# Finding the square that refutes an approximate density matrix: one C–O π bond and three lone pairs of the singlet O[C]Cl

The singlet CHClO (SMILES O[C]Cl). Bond lengths in Å: O–C 1.26. We keep 8 electrons in 5 localized RHF/cc-pVDZ orbitals, and freeze the other 24. Filled in the mean field: 1 = sp(O), 2 = π(O–C), 3 = sp(C), 4 = p(Cl). Empty: 5 = π*(O–C).

H = Σ h_pq E_pq + ½ Σ (pq|rs) (E_pq E_rs − δ_qr E_ps), where E_pq = a†_p↑ a_q↑ + a†_p↓ a_q↓. It is defined by these rounded integrals, in units of 10 millihartree, with h_pq = h_qp and (pq|rs) = (qp|rs) = (rs|pq). Any others are zero.
h11 = −393, h22 = −368, h33 = −296, h44 = −236, h55 = −293, h13 = −4, h24 = −3, h25 = −20, h45 = 20
(11|11) = 89, (11|22) = 66, (11|33) = 30, (11|44) = 20, (11|55) = 39, (22|22) = 69, (22|33) = 34, (22|44) = 22, (22|55) = 44, (33|33) = 66, (33|44) = 27, (33|55) = 53, (44|44) = 51, (44|55) = 30, (55|55) = 56
(12|12) = 7, (15|15) = 2, (23|23) = 1, (25|25) = 9, (35|35) = 8, (45|45) = 3
(11|24) = −2, (11|25) = 15, (11|45) = −4, (22|24) = −1, (22|25) = 12, (22|45) = −5, (33|13) = −1, (33|24) = 2, (33|25) = −8, (33|45) = −6, (44|25) = −3, (44|45) = 5, (55|24) = 2, (55|25) = −5, (55|45) = −6
(12|15) = 3, (12|35) = −1, (15|35) = −1, (23|35) = −2, (24|25) = −1, (24|45) = −1, (25|45) = 1, (34|35) = −1

Proved bounds are rounded outwards. Means, estimates and other approximate numbers below are rounded one at a time, so a list of them can miss its exact total in the last digit, and one that shows as zero may just be small.

Several common approximations to the lowest energy E of 8 electrons aren't the energy of any state, so they can fall below E. When one does, its one- and two-electron density matrices must give a negative mean to some operator that is really nonnegative. The aim is to find a simple one, a square |A|² = A†A, since the same squares are what a rigorous lower bound would need.

## A trial state

H is small enough to diagonalize numerically, so we use the ground state and its energy to choose a short trial state, allowing up to six configurations and 20 determinants in all. For an upper bound, mix these configurations, where |222↑↓⟩ means a†_1↑ a†_1↓ a†_2↑ a†_2↓ a†_3↑ a†_3↓ a†_4↑ a†_5↓ acting on the vacuum, and so on:
φ1 = |22220⟩
φ2 = |22022⟩
φ3 = |20222⟩
φ4 = |222↑↓⟩ − |222↓↑⟩
φ5 = |2↑22↓⟩ − |2↓22↑⟩
φ6 = |↑2↓22⟩ − |↓2↑22⟩
The determinant |22220⟩ has the energy −2·393 − 2·368 − 2·296 − 2·236 + 89 + 69 + 66 + 51 + 4·66 + 4·30 + 4·20 + 4·34 + 4·22 + 4·27 − 2·7 − 2·1 = −1531. By the Slater–Condon rules, the lower triangle of ⟨φi|H + 1531|φj⟩ is
φ1: 0
φ2: 8, 58
φ3: 9, 1, 127
φ4: −6, 2, 2, 80
φ5: 0, 4, −34, 8, 108
φ6: 2, −6, 0, 0, −2, 148
Take ψ = 50 φ1 − 7 φ2 − 4 φ3 + 4 φ4 − φ5 − φ6. Then ⟨ψ|H + 1531|ψ⟩ = −5878 and ⟨ψ|ψ⟩ = 2601, so E ≤ −1531 − 5878/2601 ≤ −1533.25.

## Three approximations

For each excited configuration φk, let v be its matrix element with φ1, d its diagonal element in the matrix above, and s = ⟨φk|φk⟩. Second-order (Epstein–Nesbet) perturbation theory gives it the amplitude −v/d and lowers the energy by v²/d. Treating the excitations as independent solves each 2 × 2 problem with φ1 exactly, which lowers the energy by √((d/2s)² + v²/s) − d/2s. The coupled electron pair approximation CEPA(0) keeps the couplings between the excitations, and solves Σ_l K_kl t_l = −v_k, with K the excited configurations' block of the matrix above. Each excitation then lowers the energy by −v t. We confine all three methods to these configurations, which we picked from the single and double excitations of φ1 in the ground state.

| configuration | v | d | s | second order | independent | CEPA(0) t | −v t |
| --- | --- | --- | --- | --- | --- | --- | --- |
| φ2 | 8 | 58 | 1 | 1.10 | 1.08 | −0.140 | 1.12 |
| φ3 | 9 | 127 | 1 | 0.64 | 0.63 | −0.078 | 0.70 |
| φ4 | −6 | 80 | 2 | 0.45 | 0.45 | 0.083 | 0.50 |
| φ5 | 0 | 108 | 2 | 0.00 | 0.00 | −0.026 | 0.00 |
| φ6 | 2 | 148 | 2 | 0.03 | 0.03 | −0.020 | 0.04 |

The energies are about −1533.22 from second-order perturbation theory, −1533.19 from independent excitations and −1533.36 from CEPA(0). Diagonalizing gives E ≈ −1533.31 (computed, not proved), so one of them is too low. Consider CEPA(0).

## Its density matrices

The linear equations make ⟨u|H − E₁|u⟩ stationary, for u = φ1 + Σ t φ and E₁ the energy of φ1, and its value is then Σ v t. So the method's energy is Σ w ⟨u|H|u⟩ for these unnormalized vectors u and weights w, with the amplitudes rounded:
u1 = φ1 − 0.14 φ2 − 0.078 φ3 + 0.083 φ4 − 0.026 φ5 − 0.02 φ6, with w = 1
u2 = φ1, with w = −0.041614
The last weight makes Σ w ⟨u|u⟩ = 1. With these rounded amplitudes, taking the means of all one- and two-electron operators by the same rule gives the energy −1533.36 and the occupations (1.999, 1.986, 1.960, 1.986, 0.068), after rounding. Only φ1 has a negative weight. So a square can be negative only if it is smaller on u1 than on φ1, for their lengths.

## The search

Let P_pp = a_p↓ a_p↑ and P_pq = a_q↓ a_p↑ + a_p↓ a_q↑ remove singlet pairs, let R_pq = (√2 a_q↑ a_p↑, a_q↓ a_p↑ + a_q↑ a_p↓, √2 a_q↓ a_p↓) remove a triplet pair, and let S_pq = ½ a_p† σ a_q, with σ the Pauli matrices. Write P12 for P_pq with p = 1 and q = 2, and so on, and sum a vector's square over its components. Squares of the P and R make up the D condition, those of their adjoints the Q condition, and those of the E and S the G condition. In each of the six types P, R, P†, R†, E and S, start from an operator A that annihilates φ1, and an operator B that takes φ1, or another configuration, to the same place as A takes an excited configuration. The mean of |A + cB|² is least at c = −⟨A†B⟩/⟨B†B⟩, where it is ⟨A†A⟩ − ⟨A†B⟩²/⟨B†B⟩. To find such pairs, compute these means for every A that annihilates φ1 and every B of its type that doesn't, apart from the E_pp and S_pp.

Of the 44 pairs with |⟨A†B⟩| > 0.02 and ⟨B†B⟩ > 0.1, the table has the eight with the largest ⟨A†B⟩²/⟨B†B⟩, taking at most two of each type.

| A | B | ⟨A†A⟩ | ⟨A†B⟩ | ⟨B†B⟩ | least mean |
| --- | --- | --- | --- | --- | --- |
| P45 | P44 | 0.08188 | 0.16600 | 0.98622 | 0.0539 |
| P55 | P33 | 0.0265 | −0.1400 | 0.9796 | 0.0065 |
| R25 | R24 | 0.1637 | 0.4980 | 5.9181 | 0.1218 |
| R35 | R34 | 0.0843 | 0.4980 | 5.8387 | 0.0418 |
| P33† | P55† | 0.0196 | −0.1400 | 0.9584 | −0.0009 |
| P45† | P55† | 0.0276 | −0.1660 | 0.9584 | −0.0012 |
| E35 | E53 | 0.0400 | −0.2800 | 1.9319 | −0.0006 |
| S35 | S53 | 0.0300 | 0.2100 | 1.4489 | −0.0004 |

An operator can take part in several excitations, and then it needs a partner for each. So in each type, take up to ten operators from the leading pairs, and try every set of two to four of them that has an A and a B and is connected by means above 0.02 in size. The best set is the one whose matrix of means ⟨X†Y⟩ has the lowest eigenvalue, after a penalty for each extra operator. Of the 89 sets tried, here is the best in each type, unless it has only two operators, with the lower triangle of its matrix of means.

For adding a singlet pair:
P33†: 0.0196
P45†: 0.0232, 0.0276
P55†: −0.1400, −0.1660, 0.9584
Before rounding, its lowest eigenvalue is about −0.0019.

For moving an electron:
E35: 0.0400
E43: 0.0232, 0.0138
E51: 0.0400, 0.0000, 1.9319
E53: −0.2800, −0.1660, 0.0000, 1.9319
Before rounding, its lowest eigenvalue is about −0.0018.

For moving an electron with a spin matrix:
S35: 0.0300
S43: −0.0174, 0.0103
S51: −0.0300, 0.0000, 1.4489
S53: 0.2100, −0.1245, 0.0000, 1.4489
Before rounding, its lowest eigenvalue is about −0.0014.

## A negative square

Among the best sets of each type, the most negative eigenvalue is about −0.0019, and comes from adding a singlet pair. Rounding its eigenvector gives the square
|0.84 P33† + P45† + 0.3 P55†|²
Its matrix elements ⟨u|·|u⟩ in u1 and u2 are about 0.00027 and 0.09000. With their weights these add up to about −0.00348, and exact arithmetic confirms that the sum is negative. In ψ, which is a real state, the same square has the mean 0.00048.

## Result

So it is proved that no state, pure or mixed, has these density matrices: they break the Q condition. The lowest eigenvalues of the whole D, Q and G matrices, in these operators, are about −0.0006, −0.0024 and −0.0023. Imposing all three conditions and minimizing gives a lower bound of about −1533.31 (computed, not proved), which rules out the approximate energy too, by 0.05.

# The same method for one N–O π bond and two lone pairs of methyl nitrite with its C–O2–N–O4 dihedral at 180°

Methyl nitrite (CH₃NO₂, SMILES CON=O, with its heavy atoms numbered from the left), turned about its O2–N bond so that the dihedral C–O2–N–O4 is 180° (from 0°). Bond lengths in Å: N–O4 1.20. We keep 6 electrons in 4 localized RHF/6-31G orbitals, and freeze the other 26. Filled in the mean field: 1 = s(O4), 2 = π(N–O4), 3 = p(O2). Empty: 4 = π*(N–O4).

H = Σ h_pq E_pq + ½ Σ (pq|rs) (E_pq E_rs − δ_qr E_ps), where E_pq = a†_p↑ a_q↑ + a†_p↓ a_q↓. It is defined by these rounded integrals, in units of 10 millihartree, with h_pq = h_qp and (pq|rs) = (qp|rs) = (rs|pq). Any others are zero.
h11 = −340, h22 = −285, h33 = −234, h44 = −240, h23 = −1, h24 = 30, h34 = −10
(11|11) = 87, (11|22) = 59, (11|33) = 23, (11|44) = 49, (22|22) = 58, (22|33) = 29, (22|44) = 55, (33|33) = 72, (33|44) = 37, (44|44) = 59
(12|12) = 8, (14|14) = 6, (23|23) = 1, (24|24) = 18, (34|34) = 6
(11|23) = −4, (11|24) = −20, (11|34) = 7, (22|23) = −1, (22|24) = −7, (22|34) = 7, (33|24) = 6, (33|34) = −12, (44|23) = 1, (44|24) = 3, (44|34) = 6
(12|13) = −1, (12|14) = −6, (13|14) = 1, (23|24) = 4, (23|34) = 1

Several common approximations to the lowest energy E of 6 electrons aren't the energy of any state, so they can fall below E.

## A trial state

H is small enough to diagonalize numerically, so we use the ground state and its energy to choose a short trial state, allowing up to six configurations and 20 determinants in all. For an upper bound, mix these configurations, where |2↑2↓⟩ means a†_1↑ a†_1↓ a†_2↑ a†_3↑ a†_3↓ a†_4↓ acting on the vacuum, and so on:
φ1 = |2220⟩
φ2 = |2022⟩
φ3 = |2202⟩
φ4 = |2↑2↓⟩ − |2↓2↑⟩
φ5 = |0222⟩
φ6 = |22↑↓⟩ − |22↓↑⟩
The determinant |2220⟩ has the energy −2·340 − 2·285 − 2·234 + 87 + 58 + 72 + 4·59 + 4·23 + 4·29 − 2·8 − 2·1 = −1075. By the Slater–Condon rules, the lower triangle of ⟨φi|H + 1075|φj⟩ is
φ1: 0
φ2: 18, 77
φ3: 6, 1, 137
φ4: 0, 20, −2, 106
φ5: 6, 8, 0, 12, 180
φ6: 2, −8, 38, 16, −2, 92
Take ψ = 100 φ1 − 23 φ2 − 3 φ3 + 5 φ4 − 3 φ5 − 3 φ6. Then ⟨ψ|H + 1075|ψ⟩ = −48730 and ⟨ψ|ψ⟩ = 10615, so E ≤ −1075 − 48730/10615 ≤ −1079.59.

## Three approximations

| configuration | v | d | s | second order | independent | CEPA(0) t | −v t |
| --- | --- | --- | --- | --- | --- | --- | --- |
| φ2 | 18 | 77 | 1 | 4.208 | 4.000 | −0.24942 | 4.490 |
| φ3 | 6 | 137 | 1 | 0.263 | 0.262 | −0.0297 | 0.178 |
| φ4 | 0 | 106 | 2 | 0.000 | 0.000 | 0.056 | 0.000 |
| φ5 | 6 | 180 | 1 | 0.200 | 0.200 | −0.02642 | 0.159 |
| φ6 | 2 | 92 | 2 | 0.043 | 0.043 | −0.0414 | 0.083 |

The energies are about −1079.71 from second-order perturbation theory, −1079.51 from independent excitations and −1079.91 from CEPA(0). Diagonalizing gives E ≈ −1079.67 (computed, not proved), so two of them are too low. Consider second-order perturbation theory.

## Its density matrices

For u = φ1 + t φk, and E₁ the energy of φ1, ⟨u|H − E₁|u⟩ is 2tv + t²d, which is −v²/d at t = −v/d. So the method's energy is Σ w ⟨u|H|u⟩ for these unnormalized vectors u and weights w, with the amplitudes rounded:
u1 = φ1 − 0.234 φ2, with w = 1
u2 = φ1 − 0.044 φ3, with w = 1
u3 = φ1 − 0.033 φ5, with w = 1
u4 = φ1 − 0.022 φ6, with w = 1
u5 = φ1, with w = −3.058749
With these rounded amplitudes, taking the means of all one- and two-electron operators by the same rule gives the energy −1079.71 and the occupations (1.998, 1.890, 1.995, 0.117), after rounding. Only φ1 has a negative weight. So a square can be negative only if it is smaller on the other vectors, taken together, than on φ1, for their lengths.

## The search

Of the 22 pairs with |⟨A†B⟩| > 0.02 and ⟨B†B⟩ > 0.1, the table has the eight with the largest ⟨A†B⟩²/⟨B†B⟩, taking at most two of each type.

| A | B | ⟨A†A⟩ | ⟨A†B⟩ | ⟨B†B⟩ | least mean |
| --- | --- | --- | --- | --- | --- |
| P44 | P22 | 0.0578 | −0.2340 | 0.9452 | −0.0001 |
| R14 | R13 | 0.34306 | −0.13200 | 5.97895 | 0.3401 |
| R24 | R23 | 0.0211 | −0.1320 | 5.6569 | 0.0180 |
| P22† | P44† | 0.0548 | −0.2340 | 0.9413 | −0.0034 |
| E24 | E42 | 0.1095 | −0.4680 | 1.8835 | −0.0068 |
| E34 | E43 | 0.0058 | −0.0880 | 1.8844 | 0.0017 |
| S24 | S42 | 0.0821 | 0.3510 | 1.4126 | −0.0051 |
| S34 | S43 | 0.0029 | 0.0660 | 1.4119 | −0.0002 |

Of the 43 sets tried, here is the best in each type, unless it has only two operators, with the lower triangle of its matrix of means.

For removing a singlet pair:
P44: 0.0578
P11: −0.0330, 0.9989
P22: −0.2340, 0.0000, 0.9452
P33: −0.0440, 0.0000, 0.0000, 0.9971
Before rounding, its lowest eigenvalue is about −0.0030.

For adding a singlet pair:
P22†: 0.0548
P33†: 0.0000, 0.0019
P34†: 0.0000, 0.0000, 0.0019
P44†: −0.2340, −0.0440, 0.0440, 0.9413
Before rounding, its lowest eigenvalue is about −0.0174.

For moving an electron:
E24: 0.1095
E32: 0.0000, 0.0048
E42: −0.4680, 0.0440, 1.8835
Before rounding, its lowest eigenvalue is about −0.0130.

For moving an electron with a spin matrix:
S24: 0.0821
S32: 0.0000, 0.0036
S42: 0.3510, 0.0330, 1.4126
Before rounding, its lowest eigenvalue is about −0.0097.

## A negative square

Among the best sets of each type, the most negative eigenvalue is about −0.0174, and comes from adding a singlet pair. Rounding its eigenvector gives the square
|P22† + 0.7 P33† − 0.7 P34† + 0.31 P44†|²
Its matrix elements ⟨u|·|u⟩ in u1, u2, u3, u4 and u5 are about 0.005776, 0.077953, 0.096100, 0.077953 and 0.096100. With their weights these add up to about −0.03616, and exact arithmetic confirms that the sum is negative. In ψ, which is a real state, the same square has the mean 0.00027.

## Result

So it is proved that no state, pure or mixed, has these density matrices: they break the Q condition. The lowest eigenvalues of the whole D, Q and G matrices, in these operators, are about −0.0030, −0.0200 and −0.0130. Imposing all three conditions and minimizing gives a lower bound of about −1079.67 (computed, not proved), which rules out the approximate energy too, by 0.04.

# The same method for two N–H σ bonds of the molecule CC(N)NF

The molecule C₂H₇FN₂ (SMILES CC(N)NF, with its heavy atoms numbered from the left). Bond lengths in Å: N3–H10, N3–H11 1.01. We keep 4 electrons in 4 localized RHF/6-31G orbitals, and freeze the other 38. Filled in the mean field: 1 = σ(N3–H10), 2 = σ(N3–H11). Empty: 3 = σ*(N3–H11), 4 = σ*(N3–H10).

H = Σ h_pq E_pq + ½ Σ (pq|rs) (E_pq E_rs − δ_qr E_ps), where E_pq = a†_p↑ a_q↑ + a†_p↓ a_q↓. It is defined by these rounded integrals, in units of 5 millihartree, with h_pq = h_qp and (pq|rs) = (qp|rs) = (rs|pq). Any others are zero.
h11 = −501, h22 = −500, h33 = −297, h44 = −294, h12 = −44, h13 = −11, h14 = −53, h23 = −54, h24 = −10, h34 = −7
(11|11) = 152, (11|22) = 96, (11|33) = 92, (11|44) = 136, (22|22) = 150, (22|33) = 135, (22|44) = 91, (33|33) = 133, (33|44) = 87, (44|44) = 133
(12|12) = 5, (13|13) = 5, (14|14) = 34, (23|23) = 35, (24|24) = 4, (34|34) = 4
(11|12) = 5, (11|13) = 1, (11|14) = 10, (11|23) = 24, (11|24) = 6, (22|12) = 6, (22|13) = 6, (22|14) = 24, (22|23) = 9, (22|24) = 1, (33|12) = 3, (33|13) = 5, (33|14) = 23, (33|23) = 3, (33|34) = −1, (44|12) = 3, (44|14) = 2, (44|23) = 23, (44|24) = 5, (44|34) = −1
(12|13) = 4, (12|14) = 2, (12|23) = 2, (12|24) = 4, (12|34) = 3, (13|23) = −1, (13|24) = 3, (13|34) = 4, (14|23) = 12, (14|24) = −1, (14|34) = −2, (23|34) = −2, (24|34) = 4

Several common approximations to the lowest energy E of 4 electrons aren't the energy of any state, so they can fall below E.

## A trial state

H is small enough to diagonalize numerically, so we use the ground state and its energy to choose a short trial state, allowing up to six configurations and 20 determinants in all. For an upper bound, mix these configurations, where |↑↓20⟩ means a†_1↑ a†_2↓ a†_3↑ a†_3↓ acting on the vacuum, and so on:
φ1 = |2200⟩
φ2 = |2020⟩
φ3 = |0202⟩
φ4 = |↑↑↓↓⟩ − 2|↑↓↑↓⟩ + |↑↓↓↑⟩ + |↓↑↑↓⟩ − 2|↓↑↓↑⟩ + |↓↓↑↑⟩
φ5 = |↑↓20⟩ − |↓↑20⟩
φ6 = |↑↓02⟩ − |↓↑02⟩
The determinant |2200⟩ has the energy −2·501 − 2·500 + 152 + 150 + 4·96 − 2·5 = −1326. By the Slater–Condon rules, the lower triangle of ⟨φi|H + 1326|φj⟩ is
φ1: 0
φ2: 35, 373
φ3: 34, 0, 377
φ4: 72, 54, 54, 4812
φ5: 2, −64, 0, 48, 758
φ6: 2, 0, −62, 48, 8, 774
Take ψ = 500 φ1 − 46 φ2 − 44 φ3 − 6 φ4 − 5 φ5 − 4 φ6. Then ⟨ψ|H + 1326|ψ⟩ = −1819734 and ⟨ψ|ψ⟩ = 254566, so E ≤ −1326 − 1819734/254566 ≤ −1333.14.

## Three approximations

| configuration | v | d | s | second order | independent | CEPA(0) t | −v t |
| --- | --- | --- | --- | --- | --- | --- | --- |
| φ2 | 35 | 373 | 1 | 3.2842 | 3.2558 | −0.093648 | 3.2777 |
| φ3 | 34 | 377 | 1 | 3.0663 | 3.0418 | −0.089826 | 3.0541 |
| φ4 | 72 | 4812 | 12 | 1.0773 | 1.0744 | −0.01272 | 0.9158 |
| φ5 | 2 | 758 | 2 | 0.0053 | 0.0053 | −0.00965 | 0.0193 |
| φ6 | 2 | 774 | 2 | 0.0052 | 0.0052 | −0.0089 | 0.0178 |

The energies are about −1333.44 from second-order perturbation theory, −1333.38 from independent excitations and −1333.28 from CEPA(0). Diagonalizing gives E ≈ −1333.35 (computed, not proved), so two of them are too low. Consider second-order perturbation theory.

## Its density matrices

For u = φ1 + t φk, and E₁ the energy of φ1, ⟨u|H − E₁|u⟩ is 2tv + t²d, which is −v²/d at t = −v/d. So the method's energy is Σ w ⟨u|H|u⟩ for these unnormalized vectors u and weights w, with the amplitudes rounded:
u1 = φ1 − 0.094 φ2, with w = 1
u2 = φ1 − 0.09 φ3, with w = 1
u3 = φ1 − 0.015 φ4, with w = 1
u4 = φ1 − 0.003 φ5, with w = 1
u5 = φ1 − 0.003 φ6, with w = 1
u6 = φ1, with w = −4.019672
With these rounded amplitudes, taking the means of all one- and two-electron operators by the same rule gives the energy −1333.44 and the occupations (1.981, 1.980, 0.020, 0.019), after rounding. Only φ1 has a negative weight. So a square can be negative only if it is smaller on the other vectors, taken together, than on φ1, for their lengths.

## The search

Of the 18 pairs with |⟨A†B⟩| > 0.02 and ⟨B†B⟩ > 0.1, the table has the eight with the largest ⟨A†B⟩²/⟨B†B⟩, taking at most two of each type.

| A | B | ⟨A†A⟩ | ⟨A†B⟩ | ⟨B†B⟩ | least mean |
| --- | --- | --- | --- | --- | --- |
| P33 | P22 | 0.00885 | −0.09400 | 0.98843 | −0.0001 |
| P44 | P11 | 0.0081 | −0.0900 | 0.9892 | −0.0001 |
| P11† | P44† | 0.0081 | −0.0900 | 0.9892 | −0.0001 |
| P22† | P33† | 0.0088 | −0.0940 | 0.9884 | −0.0001 |
| E14 | E41 | 0.02027 | −0.18000 | 1.98240 | 0.0039 |
| E23 | E32 | 0.0217 | −0.1880 | 1.9809 | 0.0039 |
| S14 | S41 | 0.0125 | 0.1350 | 1.4841 | 0.0002 |
| S23 | S32 | 0.0136 | 0.1410 | 1.4830 | 0.0002 |

Of the 28 sets tried, here is the best in each type, unless it has only two operators, with the lower triangle of its matrix of means.

For moving an electron:
E14: 0.0203
E23: 0.0000, 0.0217
E32: −0.0900, −0.1880, 1.9809
E41: −0.1800, −0.0900, 0.0000, 1.9824
Before rounding, its lowest eigenvalue is about −0.0166.

For moving an electron with a spin matrix:
S14: 0.0125
S23: 0.0000, 0.0136
S32: 0.0225, 0.1410, 1.4830
S41: 0.1350, 0.0225, 0.0000, 1.4841
Before rounding, its lowest eigenvalue is about −0.0043.

## A negative square

Among the best sets of each type, the most negative eigenvalue is about −0.0166, and comes from moving an electron. Rounding its eigenvector gives the square
|E14 + E23 + 0.14 E32 + 0.14 E41|²
Its matrix elements ⟨u|·|u⟩ in u1, u2, u3, u4, u5 and u6 are about 0.043778, 0.044518, 0.036259, 0.078418, 0.078418 and 0.078400. With their weights these add up to about −0.03375, and exact arithmetic confirms that the sum is negative. In ψ, which is a real state, the same square has the mean 0.00234.

## Result

So it is proved that no state, pure or mixed, has these density matrices: they break the G condition. The lowest eigenvalues of the whole D, Q and G matrices, in these operators, are about −0.0005, −0.0009 and −0.0166. Imposing all three conditions and minimizing gives a lower bound of about −1333.54 (computed, not proved), which is 0.10 below the approximate energy. So these squares rule out the method's density matrices, but this bound doesn't rule out its energy.

# The same method for two N–H σ bonds of the molecule CC(N)NF with its N3–H10 and N3–H11 bonds stretched to 1.85 Å

The molecule C₂H₇FN₂ (SMILES CC(N)NF, with its heavy atoms numbered from the left), with its N3–H10 and N3–H11 bonds stretched from 1.01 to 1.85 Å. We keep 4 electrons in 4 localized RHF/6-31G orbitals, and freeze the other 38. Filled in the mean field: 1 = σ(N3–H10), 2 = σ(N3–H11). Empty: 3 = σ*(N3–H11), 4 = σ*(N3–H10).

H = Σ h_pq E_pq + ½ Σ (pq|rs) (E_pq E_rs − δ_qr E_ps), where E_pq = a†_p↑ a_q↑ + a†_p↓ a_q↓. It is defined by these rounded integrals, in units of 5 millihartree, with h_pq = h_qp and (pq|rs) = (qp|rs) = (rs|pq). Any others are zero.
h11 = −323, h22 = −314, h33 = −275, h44 = −270, h12 = −15, h13 = −4, h14 = −47, h23 = −46, h24 = 1, h34 = 2
(11|11) = 99, (11|22) = 67, (11|33) = 71, (11|44) = 99, (22|22) = 94, (22|33) = 98, (22|44) = 65, (33|33) = 107, (33|44) = 69, (44|44) = 107
(12|12) = 3, (13|13) = 3, (14|14) = 36, (23|23) = 36, (24|24) = 3, (34|34) = 3
(11|12) = 2, (11|14) = 8, (11|23) = 23, (11|24) = 4, (11|34) = −2, (22|12) = 5, (22|13) = 3, (22|14) = 20, (22|23) = 3, (22|24) = −4, (22|34) = −1, (33|12) = 4, (33|13) = 3, (33|14) = 24, (33|23) = 4, (33|24) = −4, (33|34) = −2, (44|13) = −1, (44|23) = 23, (44|24) = 4, (44|34) = −3
(12|13) = 3, (12|14) = 5, (12|23) = 3, (12|24) = 1, (12|34) = 2, (13|14) = 2, (13|24) = 2, (13|34) = 2, (14|23) = 13, (14|24) = −4, (14|34) = −3, (23|24) = 2, (23|34) = −5, (24|34) = 2

Several common approximations to the lowest energy E of 4 electrons aren't the energy of any state, so they can fall below E.

## A trial state

H is small enough to diagonalize numerically, so we use the ground state and its energy to choose a short trial state, allowing up to six configurations and 20 determinants in all. For an upper bound, mix these configurations, where |↑↓02⟩ means a†_1↑ a†_2↓ a†_4↑ a†_4↓ acting on the vacuum, and so on:
φ1 = |2200⟩
φ2 = |0202⟩
φ3 = |2020⟩
φ4 = |↑↓↑↓⟩ − |↑↓↓↑⟩ − |↓↑↑↓⟩ + |↓↑↓↑⟩
φ5 = |↑↓02⟩ − |↓↑02⟩
φ6 = |2↑0↓⟩ − |2↓0↑⟩
The determinant |2200⟩ has the energy −2·323 − 2·314 + 99 + 94 + 4·67 − 2·3 = −819. By the Slater–Condon rules, the lower triangle of ⟨φi|H + 819|φj⟩ is
φ1: 0
φ2: 36, 106
φ3: 36, 0, 107
φ4: −30, −18, −18, 292
φ5: 8, −12, 0, −24, 216
φ6: 0, −10, −10, 22, 42, 98
Take ψ = 100 φ1 − 28 φ2 − 27 φ3 + 5 φ4 − 3 φ5 − 4 φ6. Then ⟨ψ|H + 819|ψ⟩ = −254549 and ⟨ψ|ψ⟩ = 11663, so E ≤ −819 − 254549/11663 ≤ −840.82.

## Three approximations

| configuration | v | d | s | second order | independent | CEPA(0) t | −v t |
| --- | --- | --- | --- | --- | --- | --- | --- |
| φ2 | 36 | 106 | 1 | 12.23 | 11.07 | −0.3392 | 12.21 |
| φ3 | 36 | 107 | 1 | 12.11 | 10.98 | −0.332 | 11.95 |
| φ4 | −30 | 292 | 4 | 3.08 | 2.96 | 0.0635 | 1.91 |
| φ5 | 8 | 216 | 2 | 0.30 | 0.30 | −0.036 | 0.29 |
| φ6 | 0 | 98 | 2 | 0.00 | 0.00 | −0.067 | 0.00 |

The energies are about −846.72 from second-order perturbation theory, −844.31 from independent excitations and −845.36 from CEPA(0). Diagonalizing gives E ≈ −843.35 (computed, not proved), so all three are too low. Consider independent excitations.

## Its density matrices

For u = φ1 + t φk, and E₁ the energy of φ1, ⟨u|H − E₁|u⟩ is 2tv + t²d. Dividing by ⟨u|u⟩ and minimizing solves the 2 × 2 problem. So the method's energy is Σ w ⟨u|H|u⟩ for these unnormalized vectors u and weights w, with the amplitudes rounded:
u1 = φ1 − 0.308 φ2, with w = 1/1.094864
u2 = φ1 − 0.305 φ3, with w = 1/1.093025
u3 = φ1 + 0.099 φ4, with w = 1/1.039204
u4 = φ1 − 0.037 φ5, with w = 1/1.002738
u5 = φ1, with w = −3
With these rounded amplitudes, taking the means of all one- and two-electron operators by the same rule gives the energy −844.31 and the occupations (1.786, 1.789, 0.208, 0.216), after rounding. Only φ1 has a negative weight. So a square can be negative only if it is smaller on the other vectors, taken together, than on φ1, for their lengths.

## The search

Of the 24 pairs with |⟨A†B⟩| > 0.02 and ⟨B†B⟩ > 0.1, the table has the eight with the largest ⟨A†B⟩²/⟨B†B⟩, taking at most two of each type.

| A | B | ⟨A†A⟩ | ⟨A†B⟩ | ⟨B†B⟩ | least mean |
| --- | --- | --- | --- | --- | --- |
| P33 | P22 | 0.0851 | −0.2790 | 0.8744 | −0.0039 |
| P44 | P11 | 0.0894 | −0.2813 | 0.8729 | −0.0013 |
| P11† | P44† | 0.08664 | −0.28131 | 0.87290 | −0.0040 |
| P22† | P33† | 0.08511 | −0.27904 | 0.87717 | −0.0037 |
| E14 | E41 | 0.1949 | −0.5626 | 1.7647 | 0.0155 |
| E23 | E32 | 0.1891 | −0.5581 | 1.7705 | 0.0132 |
| S14 | S41 | 0.1462 | 0.4220 | 1.3235 | 0.0116 |
| S23 | S32 | 0.14181 | 0.41856 | 1.32785 | 0.0099 |

Of the 74 sets tried, here is the best in each type, unless it has only two operators, with the lower triangle of its matrix of means.

For removing a singlet pair:
P44: 0.0894
P34: 0.0000, 0.0755
P11: −0.2813, 0.0000, 0.8729
P12: 0.0738, −0.3811, 0.0000, 1.6565
Before rounding, its lowest eigenvalue is about −0.0239.

For adding a singlet pair:
P11†: 0.0866
P12†: 0.0000, 0.0809
P44†: −0.2813, 0.0738, 0.8729
P34†: 0.0000, −0.3811, 0.0000, 1.6510
Before rounding, its lowest eigenvalue is about −0.0299.

For moving an electron:
E14: 0.1949
E23: 0.0000, 0.1891
E32: −0.1905, −0.5581, 1.7705
E41: −0.5626, −0.1905, 0.0000, 1.7647
Before rounding, its lowest eigenvalue is about −0.1086.

For moving an electron with a spin matrix:
S14: 0.1462
S23: 0.0000, 0.1418
S32: 0.1429, 0.4186, 1.3278
S41: 0.4220, 0.1429, 0.0000, 1.3235
Before rounding, its lowest eigenvalue is about −0.0814.

## A negative square

Among the best sets of each type, the most negative eigenvalue is about −0.1086, and comes from moving an electron. Rounding its eigenvector gives the square
|0.99 E14 + E23 + 0.4 E32 + 0.4 E41|²
Its matrix elements ⟨u|·|u⟩ in u1, u2, u3, u4 and u5 are about 0.36844, 0.36782, 0.36987, 0.64312 and 0.64000. With their weights these add up to about −0.24969, and exact arithmetic confirms that the sum is negative. In ψ, which is a real state, the same square has the mean 0.08081.

## Result

So it is proved that no state, pure or mixed, has these density matrices: they break the G condition. The lowest eigenvalues of the whole D, Q and G matrices, in these operators, are about −0.0239, −0.0299 and −0.1136. Imposing all three conditions and minimizing gives a lower bound of about −844.13 (computed, not proved), which rules out the approximate energy too, by 0.18.